Slowest relaxation of a stirred mixture of 4 species

N particles react by
2A ⇌ A + B, k = 2 forward, 1 back
A + C ⇌ A + D, k = 1 forward, 2 back
A + C ⇌ B + C, k = 2 forward, 1 back
A + D ⇌ B + C, k = 4 forward, 1 back
B + C ⇌ B + D, k = 1 forward, 2 back
2C ⇌ C + D, k = 1 forward, 2 back
at rates k·nn′/N, or k·n(n − 1)/N for like reactants. Bound the master equation's least nonzero decay rate Δ, over all compositions, as N → ∞.

All bounds are rounded outwards (lower ones down, upper ones up). The percentage width comes from the printed bounds.

Write dp/dt = −Hp/N. Detailed balance holds at A:B:C:D = 1:2:2:1, so H is similar to a sum of positive terms hᵢⱼ, one for each pair of particles. It conserves n(C) + n(D). Two particles: H = [[4,−1], [−4,1]] on AA,AB; H = [[3,−2,−1,0], [−1,6,−1,0], [−2,−4,3,−2], [0,0,−1,2]] on AC,AD,BC,BD; H = [[2,−2], [−2,2]] on CC,CD; and H = 0 on any other pair. So a pair term has norm at most 7.178.

Upper bounds. The fractions obey a′ = −2a² + ab − 2ac − 4ad + 2bc, b′ = 2a² − ab + 2ac + 4ad − 2bc, c′ = −ac + 6ad − 2bc + 2bd − c² + 2cd, d′ = ac − 6ad + 2bc − 2bd + c² − 2cd. Near an equilibrium, linear observables are eigenfunctions up to an error of order 1/√N, so each nonzero eigenvalue x of the linearized dynamics is at least Δ. Among the species present, its matrix is minus the Jacobian. For absent species it is instead minus the rate matrix of one such particle in that background, which counts as lost when a reaction leaves two of them. A search for equilibria with low x gave these examples. By composition A:B:C:D,
0:1:0:0 has [[1,0,0,0], [0,0,0,0], [0,0,3,−2], [0,0,−1,2]], x(x − 1)²(x − 4) = 0, so Δ ≤ 1.
0:0:0:1 has [[6,0,0,0], [0,2,0,0], [0,0,2,0], [0,0,0,0]], x(x − 2)²(x − 6) = 0, so Δ ≤ 2.
1:2:0:0 has [[2,−1,0,0], [−2,1,0,0], [0,0,5,−10], [0,0,−5,10]]/3, x²(x − 1)(x − 5) = 0, so Δ ≤ 1.
0:0:2:1 has [[8,−4,0,0], [−8,4,0,0], [0,0,2,−4], [0,0,−2,4]]/3, x²(x − 2)(x − 4) = 0, so Δ ≤ 2.
6:12:2:1 has [[20,−10,−12,24], [−20,10,12,−24], [−4,2,32,−64], [4,−2,−32,64]]/21, x²(49x² − 294x + 296) = 0, so Δ ≤ (21 − √145)/7 ≤ 1.280.
1:2:2:1 has [[10,−5,−2,4], [−10,5,2,−4], [−4,2,7,−14], [4,−2,−7,14]]/6, x²(4x² − 24x + 31) = 0, so Δ ≤ (6 − √5)/2 ≤ 1.882.

Lower bounds. H² sums products of pair terms that coincide (≥ 0), share one particle (T) or are disjoint (R ≥ 0). If T + tR ≥ κH for n particles and some fixed t, averaging over the n-subsets of N particles gives T + tR(n − 3)/(N − 3) ≥ κH(N − 2)/(n − 2). For large N the left side is at most H², so Δ ≥ κ/(n − 2). For n = 3, κ is the least generalized eigenvalue away from the zero mode. On the classes of connected states on which H acts:
AAA,AAB,ABB: H = [[12,−2,0], [−12,6,−2], [0,−4,2]], T = [[108,−26,4], [−156,38,−6], [48,−12,2]], κ² − 10κ + 1 = 0, κ = 5 − 2√6
AAC,AAD,ABC,ABD,BBC,BBD: H = [[10,−4,−2,0,0,0], [−2,16,−1,−1,0,0], [−8,−8,7,−4,−2,0], [0,−4,−2,9,−2,0], [0,0,−2,−4,6,−4], [0,0,0,0,−2,4]], T = [[78,−60,−21,10,4,0], [−30,172,−9,−18,4,0], [−84,−72,50,−24,−10,4], [20,−72,−12,48,−10,4], [16,32,−10,−20,22,−20], [0,0,2,4,−10,12]], 32κ⁵ − 890κ⁴ + 8711κ³ − 35779κ² + 55398κ − 13208 = 0, κ = 0.2885
ACC,ACD,ADD,BCC,BCD,BDD: H = [[8,−4,0,−2,0,0], [−4,11,−4,−2,−1,0], [0,−1,12,0,−1,0], [−4,−4,0,8,−4,0], [0,−2,−8,−4,7,−4], [0,0,0,0,−1,4]], T = [[54,−46,16,−16,10,0], [−46,88,−56,−10,−4,0], [4,−14,72,6,−10,0], [−32,−20,48,54,−38,16], [20,−8,−80,−38,48,−24], [0,0,0,4,−6,8]], 32κ⁵ − 839κ⁴ + 8022κ³ − 33948κ² + 61094κ − 33228 = 0, κ = 0.9254
CCC,CCD,CDD: H = [[6,−4,0], [−6,6,−4], [0,−2,4]], T = [[36,−32,16], [−48,44,−24], [12,−12,8]], κ² − 8κ + 4 = 0, κ = 4 − 2√3
So Δ ≥ 0.101.
For n = 4, t = 1, κ is the least generalized eigenvalue away from the zero mode. On the classes of connected states on which H acts:
AAAA,AAAB,AABB,ABBB: H = [[24,−3,0,0], [−24,15,−4,0], [0,−12,8,−3], [0,0,−4,3]], T + R = [[528,−102,12,0], [−816,270,−72,12], [288,−216,84,−18], [0,48,−24,6]], (κ − 10)(κ² − 25κ + 6) = 0, κ = (25 − √601)/2
the 8 states connected to AAAC: κ = 0.6257
the 9 states connected to AACC: κ = 2.869
the 8 states connected to ACCC: κ = 2.055
CCCC,CCCD,CCDD,CDDD: H = [[12,−6,0,0], [−12,12,−8,0], [0,−6,10,−6], [0,0,−2,6]], T + R = [[168,−120,48,0], [−240,216,−144,48], [72,−108,120,−72], [0,12,−24,24]], (κ − 8)(κ² − 20κ + 24) = 0, κ = 10 − 2√19
So Δ ≥ 0.121.

Lower bounds on Δ as n grows. Knabe's version uses only the n-particle gap ε and the pair term's norm, and the other columns are κ/(n − 2):
n | largest matrix | gap ε of H ≥ | Knabe (ε − 7.178)/(n − 2) | t = 0 | t = 1 | t = 100 | seconds
3 | 6 | 3.004 | none | 0.101 | 0.101 | 0.101 | 0.04
4 | 9 | 3.582 | none | 0.101 | 0.121 | 0.196 | 0.05
5 | 12 | 4.113 | none | 0.101 | 0.141 | 0.288 | 0.06
7 | 20 | 5.201 | none | 0.101 | 0.181 | 0.455 | 0.09
10 | 36 | 6.928 | none | 0.101 | 0.241 | 0.655 | 0.1
15 | 72 | 9.404 | 0.171 | 0.101 | 0.338 | 0.854 | 0.4
25 | 182 | 17 | 0.427 | 0.101 | 0.522 | 0.976 | 2

So 0.976 ≤ Δ ≤ 1, a width of 2.4% of the upper bound. A worst state (uncertified) at n = 25, t = 100 has mean composition 19:81:≈0:≈0%, against 33:67:0:0% for the nearest tied best equilibrium above.